Proving the ground-state spin of a six-site cluster with 11 bonds as a hopping varies

The six sites have one orbital each, and the 11 bonds are 1–2–3–4–5–6, 1–4, 1–6, 2–5, 2–6, 3–5 and 3–6. The Hamiltonian is H = −t Σ hᵢⱼ + U Σ nᵢ↑nᵢ↓ + V Σ (nᵢ − 1)(nⱼ − 1), where hᵢⱼ = Σσ (c†ᵢσ cⱼσ + h.c.) hops along a bond. Here t = 1, U = 8 and V = 1.5 on the bonds, so energies are in units of t.

Let H(λ) be this Hamiltonian with the hopping on 1–2 multiplied by λ. E(S) is the finite model's lowest energy with four electrons and total spin S. Which spin is lowest at each point of 0.4 ≤ λ ≤ 1?

Lower bounds are rounded down, intervals where the spin is proved are rounded inwards, and those that contain a crossing outwards. Percentages come from the printed intervals.

Values on a grid prove nothing in between, but each E is a minimum of functions linear in λ, and so is concave. It therefore lies above the chord through any two lower bounds, between their points, and below the straight line ⟨H(λ)⟩ of any one trial state, whose slope is that state's hopping energy on the scaled bonds per unit λ. The lower bounds below come from verified Cholesky factorizations (the numbers of multiplets are 105 for S = 0 and 105 for S = 1; 0.09 s in all), and the lines from the lowest state at each point, rounded upwards.

λ | E(0) ≥ | line above E(0) | E(1) ≥ | line above E(1) | other spins ≥
0.4 | −4.9413 | −4.8125 − 0.3218λ | −5.0853 | −5.0821 − 0.0077λ | −2.4498
0.7 | −5.1107 | −4.5818 − 0.7554λ | −5.1229 | −4.9495 − 0.2475λ | −2.4292
0.725 | −5.1299 | −4.5655 − 0.7783λ | −5.1293 | −4.9346 − 0.2684λ | −2.4298
1 | −5.3704 | −4.4199 − 0.9503λ | −5.2343 | −4.7423 − 0.4919λ | −2.4639

The lines above E(1) from λ = 0.4 and 0.7 meet at λ ≈ 0.553, at a height of −5.0864. The nearest rival chord, under E(0), is at −5.0277 there and clears both ends too, so S = 1 on that whole interval. The points were chosen one at a time, each near the middle of a long stretch that was still open. Using every interval's chords and the lines from its two ends, they decide this much:

point added | proved | share of the range left open
0.4 and 1 | S = 1 on (0.4, 0.603); S = 0 on (0.807, 1) | 34%
0.7 | S = 1 on (0.4, 0.719); S = 0 on (0.733, 1) | 2.3%
0.725 | S = 1 on (0.4, 0.72357); S = 0 on (0.72411, 1) | 0.090%

The triplet and the singlet cross somewhere in 0.72357 ≤ λ ≤ 0.72411. At λ = 0.725 their lines' slopes are −0.2684 and −0.7783, so raising λ favours the singlet.